The hyperfine ground state of an organic radical with 10 nuclei

A spin 1/2, S₁, has H = Σ A S₁·I (model values, MHz) with 2 × ¹³C (I = 1/2, A = 60), 4 × ¹⁴N (I = 1, A = 8), 1 × ¹⁴N (I = 1, A = 4), 1 × ¹H (I = 1/2, A = 2) and 2 × ¹³C (I = 1/2, A = −40). Bound the lowest energy E₀.

Bounds are rounded outwards (lower ones down, upper ones up), term by term in the sums for δ. Errors come from the printed bounds.

E₀ is at least the sum of the minima of H's parts, and for spins a ≤ b a dot product lies between −a(b+1) and ab. Nucleus by nucleus, E₀ ≥ −2×60×(1/2)×(1/2 + 1) − 4×8×(1/2)×(1 + 1) − 4×(1/2)×(1 + 1) − 2×(1/2)×(1/2 + 1) − 2×40×(1/2)×(1/2) = −147.5.

Call the groups' total spins S₂ to S₆. A star of bonds has no sign problem, so by Perron–Frobenius the ground state has each at its largest size, K = 2×1/2 = 1 for S₂, 4×1 = 4 for S₃, 1 for S₄, 1/2 for S₅ and 2×1/2 = 1 for S₆. Lieb–Mattis gives its total spin, S = |1 + 4 + 1 + 1/2 − 1 − 1/2| = 5. The collinear state gives E₀ ≤ −(1/2)×(60×1 + 8×4 + 4×1 + 2×1/2 + 40×1) = −68.5, and group by group E₀ ≥ −60×(1/2)×(1 + 1) − 8×(1/2)×(4 + 1) − 4×(1/2)×(1 + 1) − 2×(1/2)×(1/2 + 1) − 40×(1/2)×1 = −105.5.

Slice the couplings into nested layers, each with one coupling to a sum of spins S(…):
  52 S₁·S₂ ≥ −52×(1/2)×(1 + 1) = −52
  4 S₁·S(2,3) ≥ −4×(1/2)×(5 + 1) = −12
  2 S₁·S(2,3,4) ≥ −2×(1/2)×(6 + 1) = −7
  2 S₁·S(2,3,4,5) ≥ −2×(1/2)×(13/2 + 1) = −7.5
  −40 S₁·S₆ ≥ −40×(1/2)×1 = −20
So E₀ ≥ −98.5.

The negative couplings give at least −20, and the positive ones can be treated better. For spin 1/2 and A > 0 the ground state has every group up and the central spin down, mixed with single flip-flops. Its energy is −ΣAK/2 − δ, where the secular equation reads δ = Σ A²K/(2ΣAK + 2δ − A). Here 2ΣAK = 194 and A²K = 60²×1 = 3600, 8²×4 = 256, 4²×1 = 16, 2²×1/2 = 2. The right side falls with δ, so upper and lower bounds alternate, starting from half the largest A:
  δ ≤ 30 gives δ ≥ 3600/194 + 256/246 + 16/250 + 2/252 ≥ 18.55 + 1.04 + 0.06 + 0.007 = 19.657
  δ ≥ 19.657 gives δ ≤ 3600/173.314 + 256/225.314 + 16/229.314 + 2/231.314 ≤ 20.78 + 1.14 + 0.07 + 0.009 = 21.999
  δ ≤ 21.999 gives δ ≥ 3600/177.998 + 256/229.998 + 16/233.998 + 2/235.998 ≥ 20.224 + 1.113 + 0.068 + 0.008 = 21.413
  δ ≥ 21.413 gives δ ≤ 3600/176.826 + 256/228.826 + 16/232.826 + 2/234.826 ≤ 20.359 + 1.119 + 0.069 + 0.009 = 21.556
So E₀ ≥ −20 − (194/4 + 21.556) = −90.056.

From above, couple spins of sizes a and b to c (a ⊗ b → c), step by step. In a coupled state Sᵢ acts as gᵢS(X) (projection theorem), with g = 1 at first. Joining X to Y adds the energy G times the product S(X)·S(Y), where G = Σ A gᵢgⱼ over the bonds between them:
  Align S(1,6) to 3/2: g = 1/3 for spin 1/2 and 2/3 for spin 1, inner bonds −40×0.5 = −20.
  Align S(3,4) to 5: g = 1/5 for spin 1 and 4/5 for spin 4.
  S(1,6) with S₂, 3/2 ⊗ 1 → 1/2: product (0.75 − 3.75 − 2)/2 = −2.5, G = 60×(1/3) = 20, energy −50; g scales by (3.75 − 2.5)/0.75 = 5/3 and −2/3.
  S(1,2,6) with S(3,4), 1/2 ⊗ 5 → 9/2: product (24.75 − 0.75 − 30)/2 = −3, G = 8×(5/9)×(4/5) + 4×(1/5)×(5/9) = 4, energy −12; g scales by (0.75 − 3)/24.75 = −1/11 and 12/11.
  S(1,2,3,4,6) with S₅, 9/2 ⊗ 1/2 → 5: product (30 − 24.75 − 0.75)/2 = 2.25, G = 2×(−5/99) = −10/99, energy −5/22.
So E₀ ≤ −20 − 50 − 12 − 5/22 = −1809/22, with S = 5.

Diagonalizing 41 states certifies −87.461 ≤ E₀ ≤ −87.460 MHz. Measured from the upper end, and relative to the 18.96 that it gains below the collinear state, the errors are 317% for nuclei, 95.1% for groups, 58% for layers, 14% for δ and 28% for the coupled state. At total Sᶻ = 5, ⟨Sᶻ⟩ ≈ −0.311 for S₁, 0.703 for S₂, 3.884 for S₃, 0.991 for S₄, 0.499 for S₅ and −0.766 for S₆.